Which occupied and virtual blocks of T1 and T2 matter: one C=N bond and one C–N σ bond of guanidine with its C–N4–H9 angle at 85°

Guanidine (CH₅N₃, SMILES NC(N)=N, with its heavy atoms numbered from the left), with its C–N4–H9 angle set to 85°. Bond lengths in Å: N1–C 1.39; C–N4 1.27. We keep 6 electrons in 6 localized RHF/cc-pVDZ orbitals, and freeze the other 26. Filled in the mean field: 1 = σ(C–N4), 2 = σ(N1–C), 3 = π(C–N4). Empty: 4 = π*(C–N4), 5 = σ*(N1–C), 6 = σ*(C–N4).

H = Σ h_pq E_pq + ½ Σ (pq|rs)(E_pq E_rs − δ_qr E_ps), where E_pq = a_p†a_q + b_p†b_q, and a and b annihilate up and down electrons. Our bounds are for this finite model, defined by these rounded integrals, with h_pq = h_qp, (pq|rs) = (qp|rs) = (rs|pq) and all others zero. Repulsion integrals under 10 were replaced by their mean field. All energies are in millihartree.
h11 = −3743, h22 = −3212, h33 = −2738, h44 = −2399, h55 = −2138, h66 = −2285, h12 = −88, h15 = 22, h16 = −22, h23 = −9, h25 = 270, h26 = −62, h34 = −75, h45 = −15, h46 = 1, h56 = 101
(11|11) = 837, (11|22) = 399, (11|33) = 583, (11|44) = 533, (11|55) = 450, (11|66) = 739, (22|22) = 795, (22|33) = 339, (22|44) = 442, (22|55) = 703, (22|66) = 419, (33|33) = 536, (33|44) = 472, (33|55) = 366, (33|66) = 556, (44|44) = 512, (44|55) = 469, (44|66) = 537, (55|55) = 686, (55|66) = 466, (66|66) = 714
(13|13) = 71, (14|14) = 24, (15|15) = 19, (16|16) = 163, (24|24) = 20, (25|25) = 166, (26|26) = 16, (34|34) = 124, (35|35) = 10, (36|36) = 31, (45|45) = 31, (46|46) = 40, (56|56) = 27
(11|15) = 25, (11|16) = −34, (11|25) = −97, (11|26) = 27, (11|34) = −19, (22|15) = −28, (22|16) = 82, (22|25) = 40, (22|26) = −17, (22|34) = 94, (33|16) = −53, (33|25) = −64, (33|26) = 19, (33|34) = −63, (33|56) = −10, (44|16) = 26, (44|25) = −78, (44|34) = 28, (55|15) = −18, (55|16) = 90, (55|26) = −12, (55|34) = 94, (66|15) = 18, (66|16) = −33, (66|25) = −100, (66|26) = 18, (66|34) = −21
(12|15) = −10, (12|16) = 11, (12|25) = −10, (12|56) = −11, (13|24) = 14, (13|45) = −14, (13|46) = 46, (14|36) = 26, (14|45) = −12, (14|46) = 12, (15|56) = 18, (16|25) = −33, (16|34) = 109, (16|56) = 13, (23|24) = 11, (23|45) = −14, (24|35) = −12, (24|45) = −21, (24|46) = 12, (25|34) = −28, (26|56) = −17, (34|56) = 10, (35|45) = 16, (45|46) = −13

We want the energy E of the lowest singlet to within 0.7, using only some blocks of the three-index conditions. A block takes each factor from one class of the mean field's orbitals: occupied (o), {1,2,3}; virtual (v), {4,5,6}. The variational 2-RDM (two-electron reduced density matrix) lower bound, or bootstrap, is a semidefinite program. Its unknowns are the one- and two-body moments (expectation values), and it minimizes ⟨H⟩ under conditions that the true state meets. The moments that it finds, the minimizer, need not be those of any state. They can be taken real, and averaged over spin rotations. We start with the sum rules ⟨N⟩ = 6, ⟨E_pq N⟩ = 6⟨E_pq⟩ and ⟨S²⟩ = 0, and with ⟨O†O⟩ ≥ 0 for every O that removes two electrons (the P condition), adds two (Q) or moves one (G). At each step we try further conditions, shortlist them, and from that list keep the cheapest that meets the target, or else the cheapest that gains at least three quarters as much as the best. A new block can be a matrix of its own, or share one with other blocks, which adds the entries between them. If it joins the last matrix that we kept, we count only the rise in cost.

For orbital 1, say, α1 = a1†a1, β1 = b1†b1, α1′ = 1 − α1, n1 = E11, m1 = 2 − n1, S1 is its spin, and z1 and d1 project on zero and double occupation. A configuration lists the number of electrons in each orbital. The upper bound comes from a truncated configuration-interaction (CI) trial state, here multireference CISD (up to two electrons moved from 222000 or 220200), at −12132.12. Its main configurations, with their weights rounded down, are 222000 96.6%, 220200 1.5%, 121101 0.71%, 202020 0.48%, 022002 0.26%, 221100 0.15%. We build several such states with the help of full CI, which is affordable here, and pick one with a small error. Full CI also guides the search, by showing how much is left to gain. Numbers are computed in floating point unless they are called proved. Proved bounds are rounded outwards. Unproved energies and gains can be off by 1 in their last digit, as we round them so that they add up. Working uses the printed numbers, an expectation value given without working uses the unrounded moments, and a 0 may be a small number rounded.

Step 1. P, Q and G give −12136.18, which leaves a gap of 4.06. We show a few of the moments, rounded, in units of 10⁻⁴. We mostly pick ones that differ a lot from the trial state's, or that a test below depends on.
moment | meaning | trial state | minimizer
z2 | σ(N1–C) empty | 50 | 62
m2m3 | holes in σ(N1–C) times holes in π(C–N4) | 11 | 82
m2n4 | holes in σ(N1–C) times electrons in π*(C–N4) | 13 | 95
m2n5 | holes in σ(N1–C) times electrons in σ*(N1–C) | 208 | 254
E52² | a pair from σ(N1–C) to σ*(N1–C) | −1392 | −1496
E32E54 | electrons from σ(N1–C) to π(C–N4) and from π*(C–N4) to σ*(N1–C) | 111 | 199
E41E63 | electrons from σ(C–N4) to π*(C–N4) and from π(C–N4) to σ*(C–N4) | 201 | 75
Against the trial state, the minimizer changes the terms of H that move no electrons by +6.1. Among the others, it saves most on moving two electrons from σ(C–N4) and π(C–N4) to π*(C–N4) and σ*(C–N4) (−2.3), then a pair from σ(N1–C) to σ*(N1–C) (−1.7), then a pair from π(C–N4) to π*(C–N4) (−1.4).
With K = n4 + n5 + n6 electrons excited, ⟨K(K − 1)⟩/⟨K⟩ would be 1 for double excitations alone. It is 1.01 in the trial state and 1.42 in the minimizer, whose excitations come in larger bunches.

To find the numbered tests, we scan thousands of simple three-index inequalities at the minimizer, and pick a few that it breaks, favouring short ones with a large estimated gain.

Erdahl's T1 condition is ⟨O†O + OO†⟩ ≥ 0 for any sum O of products of three annihilators. The three-body terms cancel.
(1) This tests the amplitude for moving two electrons from σ(N1–C) and π*(C–N4) to π(C–N4) and σ*(N1–C) with the T1 operators u = a2a4b5, v = b2a4a5 and w = a3a5b5, writing (u,v) for ⟨u†v + vu†⟩.
(u,u) = ⟨α2α4β5 + α2′α4′β5′⟩ = ⟨½ m2 − ¼ m2n4 − ¼ m2n5 + ¼ n4n5 + ⅓ S2·S4 − ⅓ S2·S5 − ⅓ S4·S5⟩ = ½(130) − ¼(95) − ¼(254) + ¼(66) + ⅓(4) − ⅓(0) − ⅓(−8) = −1.75, which is already impossible
(v,v) = ⟨β2α4α5 + β2′α4′α5′⟩ = ⟨½ m2 − ¼ m2n4 − ¼ m2n5 + ¼ n4n5 − ⅓ S2·S4 − ⅓ S2·S5 + ⅓ S4·S5⟩ = ½(130) − ¼(95) − ¼(254) + ¼(66) − ⅓(4) − ⅓(0) + ⅓(−8) = −9.75, which is already impossible
(w,w) = ⟨α3α5β5 + α3′α5′β5′⟩ = ⟨½ m3 + d5 − ½ m3n5⟩ = ½(462) + 63 − ½(53) = 267.5
(u,v) = ⟨−a2†b5†b2a5⟩ = ⟨⅔ S2·S5⟩ = ⅔(0) = 0
(u,w) = ⟨a3†a5†a4a2⟩ = ⟨⅙ E32E54 − ⅙ E52E34⟩ = ⅙(199) − ⅙(−95) = 49
(v,w) = ⟨a3†b5†b2a4⟩ = ⟨⅙ E32E54 + ⅓ E52E34⟩ = ⅙(199) + ⅓(−95) = 1.5
For O = 5u + 5v − w, (O,O) = 25(−1.75) + 25(−9.75) + 267.5 + 50(0) − 10(49) − 10(1.5) = −525, which is impossible. The trial state gives 109.

T2 is like T1, but for products of a creator followed by two annihilators.
(2) This tests the amplitude for moving two electrons from σ(N1–C) and π*(C–N4) to π(C–N4) and σ*(N1–C) with the T2 operators u = b2†a2a5 and v = b3†a2a4.
(u,u) = ⟨α2β2′α5 + α2′β2α5′⟩ = ⟨½ m2 − z2 + ⅔ S2·S5⟩ = ½(130) − 62 + ⅔(0) = 3
(v,v) = ⟨α2β3′α4 + α2′β3α4′⟩ = ⟨½ m2 − ¼ m2m3 − ¼ m2n4 + ¼ m3n4 + ⅓ S2·S3 + ⅓ S2·S4 + ⅓ S3·S4⟩ = ½(130) − ¼(82) − ¼(95) + ¼(827) + ⅓(−14) + ⅓(4) + ⅓(−49) ≈ 208
(u,v) = ⟨−a5†b3†b2a4⟩ = ⟨−⅓ E32E54 − ⅙ E52E34⟩ = −⅓(199) − ⅙(−95) = −50.5
For O = 5u + v, (O,O) = 25(3) + 208 + 10(−50.5) = −222, which is impossible. The trial state gives 59.

A condition's cost is its number of Lagrange multipliers: one for an equation or inequality, and r(r + 1)/2 for each spin block with r rows, which makes 2034 for P, Q and G. Its least eigenvalue is that of its matrix at the current minimizer, in the moments' units, with a row for each distinct product of operators. Its gain is the rise in the bound when we add it and solve again.
condition | cost | least eigenvalue | gain
T1 on ooo | 37 | 9675 | 0.00
T1 on oov | 423 | −13 | 2.07
T1 on ovv | 423 | −17 | 1.84
T1 on vvv | 37 | 9675 | 0.00
T2 on o†oo | 423 | −7.2 | 0.12
T2 on o†ov | 1863 | −16 | 1.61
T2 on o†vv | 423 | 9658 | 0.00
T2 on v†oo | 423 | 9663 | 0.00
T2 on v†ov | 1863 | −16 | 1.61
T2 on v†vv | 423 | −6.7 | 0.06
We keep T1 on oov, and the gap falls to 1.99.

Step 2.
moment | meaning | trial state | minimizer
m1m2 | holes in σ(C–N4) times holes in σ(N1–C) | 4 | 60
m2n6 | holes in σ(N1–C) times electrons in σ*(C–N4) | 5 | 56
m3n5 | holes in π(C–N4) times electrons in σ*(N1–C) | 11 | 53
n5n6 | electrons in σ*(N1–C) times electrons in σ*(C–N4) | 4 | 48
E43² | a pair from π(C–N4) to π*(C–N4) | −2463 | −2566
⟨K(K − 1)⟩/⟨K⟩ is 1.33, against 1.01 in the trial state.

(3) This tests the amplitude for moving an electron from σ(N1–C) to σ*(C–N4) with the T2 operators u = E62a5, v = E12a2 and w = n4a5.
(u,u) = ⟨n5 − ½ m2n5 + ½ m2n6 − ½ n5n6 − 2 S2·S6⟩ = 118 − ½(225) + ½(56) − ½(48) − 2(5) = −0.5, which is already impossible
(v,v) = ⟨½ m1 + z2 − ½ m1m2⟩ = ½(148) + 56 − ½(60) = 100
(w,w) = ⟨n4 + 2 d4⟩ = 453 + 2(184) = 821
(u,v) = ⟨−½ E21E65 − ½ E61E25⟩ = −½(42) − ½(−75) = 16.5
(u,w) = ⟨E62n4⟩ = 98
(v,w) = 0
For O = 10u − 2v − w, (O,O) = 100(−0.5) + 4(100) + 821 − 40(16.5) − 20(98) + 4(0) = −1449, which is impossible. The trial state gives 1046.

(4) This tests the amplitude for moving an electron from σ(N1–C) to σ*(C–N4) with the T1 operators u = a2a3a5 and v = a3a5a6.
(u,u) = ⟨α2α3α5 + α2′α3′α5′⟩ = ⟨½ n5 + ¼ m2m3 − ¼ m2n5 − ¼ m3n5 + ⅓ S2·S3 + ⅓ S2·S5 + ⅓ S3·S5⟩ = ½(118) + ¼(54) − ¼(225) − ¼(53) + ⅓(−7) + ⅓(−3) + ⅓(1) = 0
(v,v) = ⟨α3α5α6 + α3′α5′α6′⟩ = ⟨½ m3 − ¼ m3n5 − ¼ m3n6 + ¼ n5n6 + ⅓ S3·S5 + ⅓ S3·S6 + ⅓ S5·S6⟩ = ½(456) − ¼(53) − ¼(109) + ¼(48) + ⅓(1) + ⅓(17) + ⅓(−2) ≈ 205
(u,v) = ⟨−a6†a2α3′ + a6†a2α5⟩ = ⟨−⅙ E62m3 + ⅙ E62n5 − ⅙ E63E32 − ⅙ E52E65⟩ = −⅙(94) + ⅙(−1) − ⅙(51) − ⅙(0) ≈ −24.3
For O = 12u + v, (O,O) = 144(0) + 205 + 24(−24.3) ≈ −378, which is impossible. The trial state gives 177.

From here on we list a block on its own only if its least eigenvalue is negative, and among the six lowest for single blocks. We try only a few shared matrices: up to five that add a block to the last matrix that we kept and, from step 3, up to two that pair new blocks of the other type, T1 or T2. Where there are more to choose from, we compare their least eigenvalues, and favour low ones. We solve with 12 conditions, and list 7.
condition | cost | least eigenvalue | gain
T1 on ovv | 423 | −8.2 | 0.14
T2 on o†oo | 423 | −1.1 | 0.01
T2 on o†ov | 1863 | −7.3 | 0.14
T2 on v†ov | 1863 | −6.4 | 0.11
T1 on oov and ooo in one matrix | 262 | −6.7 | 0.19
T1 on oov and ovv in one matrix | 1233 | −16 | 0.74
T1 on oov and vvv in one matrix | 262 | −2.3 | 0.16
The last addition has cut the gain of T1 on ovv from 1.84 to 0.14. We keep T1 on oov and ovv in one matrix, and the gap falls to 1.25.

Step 3.
moment | meaning | trial state | minimizer
m3 | holes in π(C–N4) | 413 | 432
n4 | electrons in π*(C–N4) | 412 | 430
z2 | σ(N1–C) empty | 50 | 53
E32E54 | electrons from σ(N1–C) to π(C–N4) and from π*(C–N4) to σ*(N1–C) | 111 | 133
E61E43 | electrons from σ(C–N4) to σ*(C–N4) and from π(C–N4) to π*(C–N4) | −1543 | −1590

(5) This tests the amplitude for moving two electrons from σ(N1–C) and π*(C–N4) to π(C–N4) and σ*(N1–C) with the T2 operators u = b2†a2a5 and v = b3†a2a4.
(u,u) = ⟨α2β2′α5 + α2′β2α5′⟩ = ⟨½ m2 − z2 + ⅔ S2·S5⟩ = ½(117) − 53 + ⅔(−4) ≈ 2.8
(v,v) = ⟨α2β3′α4 + α2′β3α4′⟩ = ⟨½ m2 − ¼ m2m3 − ¼ m2n4 + ¼ m3n4 + ⅓ S2·S3 + ⅓ S2·S4 + ⅓ S3·S4⟩ = ½(117) − ¼(22) − ¼(26) + ¼(755) + ⅓(−6) + ⅓(1) + ⅓(−57) ≈ 215
(u,v) = ⟨−a5†b3†b2a4⟩ = ⟨−⅓ E32E54 − ⅙ E52E34⟩ = −⅓(133) − ⅙(−99) ≈ −27.8
For O = 8u + v, (O,O) = 64(2.8) + 215 + 16(−27.8) ≈ −51, which is impossible. The trial state gives 37.

We solve with 12 conditions, and list 6.
condition | cost | least eigenvalue | gain
T2 on o†ov | 1863 | −1.1 | 0.07
T2 on v†ov | 1863 | −0.78 | 0.02
T1 on oov, ovv and ooo in one matrix | 487 | −2.8 | 0.26
T1 on oov, ovv and vvv in one matrix | 487 | −2.7 | 0.22
T2 on o†ov and v†oo in one matrix | 3987 | −1.9 | 0.13
T2 on o†ov and v†ov in one matrix | 7371 | −1.5 | 0.12
We keep T1 on oov, ovv and ooo in one matrix, and the gap falls to 0.99.

Step 4. The unit is now 10⁻⁵.
moment | meaning | trial state | minimizer
d6 | σ*(C–N4) doubly occupied | 306 | 324
m2n6 | holes in σ(N1–C) times electrons in σ*(C–N4) | 46 | 210
n5n6 | electrons in σ*(N1–C) times electrons in σ*(C–N4) | 37 | 189
S1·S6 | spin correlation of σ(C–N4) and σ*(C–N4) | −466 | −495
E61E43 | electrons from σ(C–N4) to σ*(C–N4) and from π(C–N4) to π*(C–N4) | −15427 | −15934
Against the trial state, the minimizer changes the terms of H that move no electrons by +2.49. Among the others, it saves most on moving two electrons from σ(C–N4) and π(C–N4) to π*(C–N4) and σ*(C–N4) (−1.07), then a pair from σ(N1–C) to σ*(N1–C) (−0.70), then a pair from σ(C–N4) to σ*(C–N4) (−0.49).

(6) This tests the amplitude for moving an electron from σ(N1–C) to σ*(C–N4) with the T2 operators u = b6†a4a6, v = b1†a1a4 and w = b6†a2a4.
(u,u) = ⟨α4α6β6′ + α4′α6′β6⟩ = ⟨½ n6 − d6 + ⅔ S4·S6⟩ = 208
(v,v) = ⟨α1β1′α4 + α1′β1α4′⟩ = ⟨½ m1 − z1 + ⅔ S1·S4⟩ = 523
(w,w) = ⟨α2α4β6′ + α2′α4′β6⟩ = ⟨½ n4 − ¼ m2n4 + ¼ m2n6 − ¼ n4n6 + ⅓ S2·S4 + ⅓ S2·S6 + ⅓ S4·S6⟩ = 1808
(u,v) = ⟨a1†b6†b1a6⟩ = ⟨−⅔ S1·S6⟩ = 330
(u,w) = ⟨−a6†a2α4 + a6†a2β6⟩ = ⟨½ E62n6 − ⅙ E62n4 + ⅙ E42E64⟩ = −85
(v,w) = ⟨−a1†b6†b1a2⟩ = ⟨⅙ E62m1 − ⅓ E61E12⟩ = 2
For O = 19u − 12v + w, (O,O) = 361(208) + 144(523) + 1808 − 456(330) + 38(−85) − 24(2) = −1550, which is impossible. The trial state gives 2727.

We solve with 10 conditions, and list 5.
condition | cost | least eigenvalue | gain
T2 on o†ov | 1863 | −2.7 | 0.01
T2 on v†ov | 1863 | −2.5 | 0.00
T1 on oov, ovv, ooo and vvv in one matrix | 552 | −7.3 | 0.04
T2 on o†ov and v†ov in one matrix | 7371 | −14 | 0.05
T2 on o†ov and v†vv in one matrix | 3987 | −9.0 | 0.02
We keep T1 on oov, ovv, ooo and vvv in one matrix, and the gap falls to 0.95.

Step 5.
moment | meaning | trial state | minimizer
z1 | σ(C–N4) empty | 294 | 309
m2n6 | holes in σ(N1–C) times electrons in σ*(C–N4) | 46 | 191
n5n6 | electrons in σ*(N1–C) times electrons in σ*(C–N4) | 37 | 161
S1·S6 | spin correlation of σ(C–N4) and σ*(C–N4) | −466 | −496
E61E43 | electrons from σ(C–N4) to σ*(C–N4) and from π(C–N4) to π*(C–N4) | −15427 | −15949

(7) This tests the amplitude for moving an electron from π(C–N4) to π*(C–N4) with the T2 operators u = b1†a1a3, v = b6†a3a6 and w = b6†a4a6.
(u,u) = ⟨α1β1′α3 + α1′β1α3′⟩ = ⟨½ m1 − z1 + ⅔ S1·S3⟩ = ½(1425) − 309 + ⅔(−298) ≈ 205
(v,v) = ⟨α3α6β6′ + α3′α6′β6⟩ = ⟨½ n6 − d6 + ⅔ S3·S6⟩ = ½(1459) − 324 + ⅔(179) ≈ 525
(w,w) = ⟨α4α6β6′ + α4′α6′β6⟩ = ⟨½ n6 − d6 + ⅔ S4·S6⟩ = ½(1459) − 324 + ⅔(−297) = 207.5
(u,v) = ⟨a1†b6†b1a6⟩ = ⟨−⅔ S1·S6⟩ = −⅔(−496) ≈ 331
(u,w) = 0
(v,w) = ⟨a4†a3α6 − a4†a3β6⟩ = ⟨−⅙ E43n6 − ⅓ E63E46⟩ = −⅙(−59) − ⅓(112) = −27.5
For O = 11u − 7v − w, (O,O) = 121(205) + 49(525) + 207.5 − 154(331) − 22(0) + 14(−27.5) = −621.5, which is impossible. The trial state gives 581.

We solve with 8 conditions, and list 4.
condition | cost | least eigenvalue | gain
T2 on o†ov | 1863 | −2.9 | 0.01
T2 on v†ov | 1863 | −2.6 | 0.00
T2 on o†ov and v†ov in one matrix | 7371 | −9.9 | 0.05
T2 on v†oo and v†ov in one matrix | 3987 | −8.2 | 0.02
We keep T2 on o†ov and v†ov in one matrix, and the gap falls to 0.90.

Step 6. The unit is now 10⁻⁴.
moment | meaning | trial state | minimizer
m1m2 | holes in σ(C–N4) times holes in σ(N1–C) | 4 | 15
m1n5 | holes in σ(C–N4) times electrons in σ*(N1–C) | 5 | 16
m2n6 | holes in σ(N1–C) times electrons in σ*(C–N4) | 5 | 15
E52² | a pair from σ(N1–C) to σ*(N1–C) | −1392 | −1433
E61E43 | electrons from σ(C–N4) to σ*(C–N4) and from π(C–N4) to π*(C–N4) | −1543 | −1594

We solve with 8 conditions, and list 4.
condition | cost | least eigenvalue | gain
T2 on o†ov, v†ov and o†oo in one matrix | 3825 | −0.98 | 0.04
T2 on o†ov, v†ov and o†vv in one matrix | 3825 | −2.3 | 0.07
T2 on o†ov, v†ov and v†oo in one matrix | 3825 | −0.97 | 0.03
T2 on o†ov, v†ov and v†vv in one matrix | 3825 | −0.90 | 0.03
We keep T2 on o†ov, v†ov and o†vv in one matrix, and the gap falls to 0.83.

Step 7.
moment | meaning | trial state | minimizer
m3 | holes in π(C–N4) | 413 | 423
n4 | electrons in π*(C–N4) | 412 | 422
n5 | electrons in σ*(N1–C) | 110 | 116
E52² | a pair from σ(N1–C) to σ*(N1–C) | −1392 | −1431
E61E43 | electrons from σ(C–N4) to σ*(C–N4) and from π(C–N4) to π*(C–N4) | −1543 | −1596
Against the trial state, the minimizer changes the terms of H that move no electrons by +2.17. Among the others, it saves most on moving two electrons from σ(C–N4) and π(C–N4) to π*(C–N4) and σ*(C–N4) (−1.04), then a pair from σ(N1–C) to σ*(N1–C) (−0.64), then a pair from σ(C–N4) to σ*(C–N4) (−0.45).

We solve with 6 conditions, and list 3.
condition | cost | least eigenvalue | gain
T2 on o†ov, v†ov, o†vv and o†oo in one matrix | 4635 | −1.7 | 0.21
T2 on o†ov, v†ov, o†vv and v†oo in one matrix | 4635 | −0.55 | 0.03
T2 on o†ov, v†ov, o†vv and v†vv in one matrix | 4635 | −0.65 | 0.04
We keep T2 on o†ov, v†ov, o†vv and o†oo in one matrix, and the gap falls to 0.62.

T2′ extends T2 by letting each of its two squares add its own single annihilators, on any of the same orbitals, to O.
These seven additions cost 18526, and meet the target. Leaving out each matrix in turn would lose 0.04 and 0.33. So T1 on oov, ovv, ooo and vvv in one matrix, the costliest that the target can spare, could now be dropped, which would save 2695 and leave a gap of 0.66. For comparison, P, Q and G would leave 0.95 with all of T1 at a cost of 2695, or 0.44 with all of T2′ at a cost of 30201.

For the conditions that we kept, the Lagrange multipliers write H as a constant plus terms with nonnegative expectation values (a sum-of-squares certificate, too long to print). Rounding them and the trial state, checking in exact arithmetic and rounding the result outwards proves −12132.74 ≤ E ≤ −12132.11.
Evaluating the certificate in the trial state shows where the remaining gap is, rounded so as to add up: 0.05 in P, 0.02 in Q, 0.21 in G, 0.04 in T1 on oov, ovv, ooo and vvv in one matrix and 0.30 in T2 on o†ov, v†ov, o†vv and o†oo in one matrix. Full CI gives −12132.49, so 0.37 of the gap is the trial state's own error.